The order of the low levels of BLiH⁷⁺ (line with spacings R and 2R, R = 0.8 bohr)

Two electrons move in the continuum around fixed nuclei: H, Li and B lie on a line in that order, with spacings R and 2R, where R = 0.8. In atomic units Ĥ = h₁ + h₂ + 1/r₁₂, with h = −∇²/2 − 1/r_H − 3/r_Li − 5/r_B. Energies omit the nuclear repulsion, 3/0.8 + 15/1.6 + 5/2.4 ≈ 15.208. The point group is C∞v, of whose rotations about the z axis only multiples of 45° are used to sort the states. Levels are numbered 1¹Σ⁺, 2¹Σ⁺, … in each sector. How much of their order can be proved?

Bounds are rounded outwards (lower ones down, upper ones up). Gaps come from the printed numbers.

The states of h below −3.14 are counted by the eigenvalues above 1 of its Birman–Schwinger kernel. Expanding that in 1518 Sturmians, with a bound on the rest, shows that eigenvalue number 13 is at most 0.968, so there are only 12: 6×σ + 2×π + δ. Gaussian orbitals |i⟩ approximate those, and 5×σ + 2×π more allow for correlation. Bounds on their residuals prove h ≥ Σ eᵢ|i⟩⟨i| − 3.14(1 − P), where P projects on all 21. These are the main ones used below, with their radius about the centre of charge, their mean inverse distance from each kind of centre (which shows where they sit) and their e:

orbital | √⟨r²⟩ | ⟨1/r_H⟩ | ⟨1/r_Li⟩ | ⟨1/r_B⟩ | e
1σ | 0.863 | 0.42 | 0.63 | 4.99 | −14.801
2σ | 0.945 | 1.20 | 3.00 | 0.67 | −8.881
3σ | 0.999 | 0.81 | 1.13 | 1.25 | −5.799
1π | 1.18 | 0.47 | 0.70 | 1.20 | −5.402
4σ | 1.6 | 0.36 | 0.49 | 1.30 | −4.839
5σ | 1.8 | 1.29 | 1.18 | 0.54 | −4.229
2π | 1.5 | 0.74 | 0.96 | 0.75 | −4.206

Without repulsion a configuration has its bare energy, the sum of its e. A state with an electron outside P is only known to lie above −14.801 − 3.14 = −17.941, a ceiling on every bound from these orbitals. Bazley's projection restores part of the repulsion: by Cauchy–Schwarz, 1/r₁₂ is at least the operator that is (Q r₁₂ Q)⁻¹ on a set Q of configurations and 0 elsewhere, so that replacement lowers every level. Here Q holds all 441 products, and the true Ĥ in the same space gives upper bounds (8.9 s). Each gap is relative to the level's distance below the one-electron ion at −14.799.

level | leading configuration (uncertified) | its bare energy | lower | upper | gap
1¹Σ⁺ | (1σ)² 98% | −14.801 − 14.801 = −29.602 | −26.942 | −26.618 | 2.7%
1³Σ⁺ | 1σ 2σ over 99% | −14.801 − 8.881 = −23.682 | −23.038 | −23.031 | 0.085%
2¹Σ⁺ | 1σ 2σ over 99% | −14.801 − 8.881 = −23.682 | −23.028 | −23.019 | 0.11%
2³Σ⁺ | 1σ 3σ 96% | −14.801 − 5.799 = −20.600 | −19.644 | −19.618 | 0.54%
3¹Σ⁺ | 1σ 3σ 93% | −14.801 − 5.799 = −20.600 | −19.532 | −19.462 | 1.5%
1³Π | 1σ 1π 93% | −14.801 − 5.402 = −20.203 | −19.228 | −19.186 | 0.96%
1¹Π | 1σ 1π 88% | −14.801 − 5.402 = −20.203 | −19.174 | −19.108 | 1.5%
3³Σ⁺ | 1σ 4σ 72% | −14.801 − 4.839 = −19.640 | −18.710 | −18.677 | 0.85%
4¹Σ⁺ | 1σ 5σ 55% | −14.801 − 4.229 = −19.030 | −18.640 | −18.586 | 1.4%
4³Σ⁺ | 1σ 5σ 70% | −14.801 − 4.229 = −19.030 | −18.463 | −18.422 | 1.1%
5¹Σ⁺ | 1σ 4σ 56% | −14.801 − 4.839 = −19.640 | −18.411 | −18.307 | 3.0%
2³Π | 1σ 2π 93% | −14.801 − 4.206 = −19.007 | −18.322 | −18.252 | 2.0%
2¹Π | 1σ 2π 88% | −14.801 − 4.206 = −19.007 | −18.282 | −18.172 | 3.3%

The same calculation puts every other level at −17.941 or above, so exactly 5·1 + 2·2 + 4·3 + 2·6 = 33 states lie lower, counting each level's spin and spatial degeneracy. The proved order is 1¹Σ⁺ < 1³Σ⁺ < 2¹Σ⁺ < 2³Σ⁺ < 3¹Σ⁺ < 1³Π < 1¹Π < 3³Σ⁺ < 4¹Σ⁺ < 4³Σ⁺ < {5¹Σ⁺, 2³Π, 2¹Π}, with chains of overlapping enclosures in braces. Within braces, 5¹Σ⁺ lies below 2¹Π. Repulsion puts 4³Σ⁺ below 5¹Σ⁺, although 1σ 5σ starts 0.610 above 1σ 4σ.

Separate Temple–Lehmann bounds with correlated Gaussians narrow 1¹Σ⁺ to [−26.635762, −26.6357286], 1³Σ⁺ to [−23.0320491, −23.0319761], 2¹Σ⁺ to [−23.02006, −23.01988] and 1³Π to [−19.20098, −19.19917].

Where one configuration makes up at least half of both a triplet and a singlet of the same symmetry, the best of these enclosures test Hund's rule. The means are those of the pure configuration in each spin:

configuration | levels | ⟨r₁₂⟩ | ⟨1/r₁₂⟩ | singlet − triplet | lower level
1σ 2σ | 1³Σ⁺, 2¹Σ⁺ | 1.64, 1.63 | 0.655, 0.669 | [0.0119161, 0.0121691] | triplet
1σ 3σ | 2³Σ⁺, 3¹Σ⁺ | 1.23, 1.18 | 1.03, 1.24 | [0.086, 0.182] | triplet
1σ 1π | 1³Π, 1¹Π | 1.11, 1.06 | 1.09, 1.25 | [0.02517, 0.09298] | triplet
1σ 4σ | 3³Σ⁺, 5¹Σ⁺ | 1.15, 1.11 | 1.05, 1.26 | [0.266, 0.403] | triplet
1σ 5σ | 4³Σ⁺, 4¹Σ⁺ | 2.27, 2.27 | 0.530, 0.550 | [−0.218, −0.123] | singlet
1σ 2π | 2³Π, 2¹Π | 1.75, 1.74 | 0.708, 0.760 | [−0.030, 0.150] | undecided